A particle in a convex octagon

The vertices are A(4, 0), B(7, 0), C(8, 2), D(8, 3), E(7, 6), F(6, 6), G(0, 4) and H(0, 1). Bound the lowest eigenvalue λ of the continuum −∇² with hard walls.

Bounds are rounded outwards (lower ones down, upper ones up), and mean energies are rounded up. Gaps and errors come from the printed bounds.

Each side has a linear function d that vanishes on it, and a point's distance from it is d/|∇d|.

side | function | length | value at (5, 3) | length/distance
AB | d₁ = y | 3 | 3 | 1
BC | d₂ = y + 14 − 2x | √5 | 7 | 5/7
CD | d₃ = 8 − x | 1 | 3 | 1/3
DE | d₄ = 27 − 3x − y | √10 | 9 | 10/9
EF | d₅ = 6 − y | 1 | 3 | 1/3
FG | d₆ = x + 12 − 3y | 2√10 | 8 | 5/2
GH | d₇ = x | 3 | 5 | 3/5
HA | d₈ = x + 4y − 4 | √17 | 13 | 17/13

The area is S = 37.5, the perimeter P = 23.846, and the last column adds up to Q = 7.8998. As 10d₁ + d₄ + 3d₆ = 63, the inradius is R ≤ 63/(10 + √10 + 3√10) ≤ 2.782. With j = 2.4048255… the first zero of J₀, the classical inequalities for convex regions give:

name | inequality | bound
Hersch | λ ≥ (π/2R)² | 0.3188
Makai | λ ≥ (πP/4S)² | 0.2494
Faber–Krahn | λ ≥ πj²/S | 0.4844
Pólya–Szegő | λ ≤ j²Q/2S | 0.6092
Pólya | λ ≤ (πP/2S)² | 0.9978

Next, |∇ψ|² = (∂yψ)² + (∂xψ)². The longest chords in these directions are 6×(0, 1) (between F and (6, 0)) and 8×(1, 0) (between D and (0, 3)). On a chord t×v, the squared derivative along v costs at least π²/t², so λ ≥ π²(1/36 + 1/64) ≥ 0.4283.

Barta's bound is the infimum of −∇²φ/φ for a positive φ. With φ = d₁^0.2 d₂^0.5 d₃^0.1 d₄^0.7 d₅^0.3 d₆^0.7 d₇^0.8 d₈^0.8 that ratio is

0.16/d₁² + 1.25/d₂² + 0.09/d₃² + 2.1/d₄² + 0.21/d₅² + 2.1/d₆² + 0.16/d₇² + 2.72/d₈² − 0.2/(d₁d₂) + 0.28/(d₁d₄) + 0.12/(d₁d₅) + 0.84/(d₁d₆) − 1.28/(d₁d₈) − 0.2/(d₂d₃) − 3.5/(d₂d₄) + 0.3/(d₂d₅) + 3.5/(d₂d₆) + 1.6/(d₂d₇) − 1.6/(d₂d₈) − 0.42/(d₃d₄) + 0.14/(d₃d₆) + 0.16/(d₃d₇) + 0.16/(d₃d₈) − 0.42/(d₄d₅) + 3.36/(d₄d₇) + 7.84/(d₄d₈) − 1.26/(d₅d₆) + 1.92/(d₅d₈) − 1.12/(d₆d₇) + 12.32/(d₆d₈) − 1.28/(d₇d₈).

Exact Bernstein coefficients on 15 triangles show it to be at least 0.408. At (4.8, 2.7), where d = (2.7, 7.1, 3.2, 9.9, 3.3, 8.7, 4.8, 11.6), it is 0.4091. This bound is below Faber–Krahn's.

Crouzeix–Raviart elements prove λ₂ ≥ 1.09, so Temple's bound is mean − variance/(1.09 − mean). The trial states are d₁d₂d₃d₄d₅d₆d₇d₈ times a polynomial. The mean energy and variance below belong to the polynomial that is best for Temple, and Rayleigh's upper bound has its own.

degree | terms | mean | variance | Temple | Rayleigh | gap/Rayleigh | time
0 | 1 | 0.69833 | 0.2441 | 0.0751 | 0.69833 | 89% | 10 ms
1 | 3 | 0.6724 | 0.23564 | 0.1081 | 0.6393 | 83% | 10 ms
2 | 6 | 0.6471 | 0.20712 | 0.1794 | 0.5940 | 70% | 20 ms
4 | 15 | 0.6689 | 0.1641 | 0.2792 | 0.5682 | 51% | 30 ms
6 | 28 | 0.6794 | 0.13987 | 0.3387 | 0.5586 | 39% | 50 ms
8 | 45 | 0.6832 | 0.125214 | 0.3753 | 0.5549 | 32% | 70 ms

Lehmann–Goerisch with 1166 quintic finite-element functions gives 0.5512678 ≤ λ ≤ 0.5512681. Measured from the latter, Temple's error at degree 8 is about 48 times Rayleigh's. At A, with 166.0°, ψ grows as r^1.08, but these polynomials as r².